Energy bounds for the spin-½ XXZ chain with correlated random bonds

An infinite chain has spins Sₙ of length ½ (ħ = 1). A bond of type A adds SˣₙSˣₙ₊₁ + SʸₙSʸₙ₊₁ + 2 SᶻₙSᶻₙ₊₁ to H, and one of type B adds 0.25 (SˣₙSˣₙ₊₁ + SʸₙSʸₙ₊₁) + 0.5 SᶻₙSᶻₙ₊₁. The letters form a Markov chain: A follows A with probability 1/2, and follows B with probability 3/4. Bound the ground-state energy per site, e.

Bounds are rounded outwards (lower ones down, upper ones up). Gaps and percentages come from the printed numbers.

A and B have frequencies 3/5 and 2/5. Share each term equally among the windows of three spins that hold it. H is the sum of the windows' operators, so e is at least the mean of their lowest levels.

bonds | frequency | operator | lowest level
AA | 3/10 | 0.5 (Sˣ₁Sˣ₂ + Sʸ₁Sʸ₂) + Sᶻ₁Sᶻ₂ + 0.5 (Sˣ₂Sˣ₃ + Sʸ₂Sʸ₃) + Sᶻ₂Sᶻ₃ | −(1 + √3)/4 ≈ −0.6830
AB | 3/10 | 0.5 (Sˣ₁Sˣ₂ + Sʸ₁Sʸ₂) + Sᶻ₁Sᶻ₂ + 0.125 (Sˣ₂Sˣ₃ + Sʸ₂Sʸ₃) + 0.25 Sᶻ₂Sᶻ₃ | −(5 + √129)/32 ≈ −0.5112
BA | 3/10 | 0.125 (Sˣ₁Sˣ₂ + Sʸ₁Sʸ₂) + 0.25 Sᶻ₁Sᶻ₂ + 0.5 (Sˣ₂Sˣ₃ + Sʸ₂Sʸ₃) + Sᶻ₂Sᶻ₃ | −(5 + √129)/32 ≈ −0.5112
BB | 1/10 | 0.125 (Sˣ₁Sˣ₂ + Sʸ₁Sʸ₂) + 0.25 Sᶻ₁Sᶻ₂ + 0.125 (Sˣ₂Sˣ₃ + Sʸ₂Sʸ₃) + 0.25 Sᶻ₂Sᶻ₃ | −(1 + √3)/16 ≈ −0.1708

So e ≥ −0.5287.

From above, cut the chain into blocks in symmetrized ground states, so that cut bonds average to zero. For example, open blocks have ground energies −1.000 for A, −0.250 for B, −2.186 for AAA, −1.549 for AAB, −2.011 for ABA, −1.268 for ABB, −1.093 for BAB and −0.547 for BBB. Cuts chosen from left to right, each after seeing the bonds of the longest allowed block and the next bond, give e ≤ −0.40999 for blocks of up to 2 spins, −0.457 for 4, −0.469 for 6, −0.473 for 8 and −0.475 for 10.

In the optimized lower bounds below, each window may pass to the next any operator on their common spins, which can beat the shares printed above. A gap is the distance to −0.475, as a fraction of |e| ≈ 0.475.

spins | words | equal shares | gap | optimized | gap | time
3 | 4 | −0.5287 | 11% | −0.5287 | 11% | 0.1 s
4 | 8 | −0.538 | 13% | −0.514 | 8.2% | 0.6 s
5 | 16 | −0.510 | 7.4% | −0.493 | 3.8% | 2 s
6 | 32 | −0.511 | 7.6% | −0.490 | 3.2% | 17 s

Hence −0.490 ≤ e ≤ −0.475. The lower bound comes from the optimized windows of six spins in this table, by a separate certificate that is not printed. As an uncertified estimate, a matrix-product state on a typical sample of 1500 bonds has −0.479 per site, which suggests that roughly 27% of this gap is the upper bound's.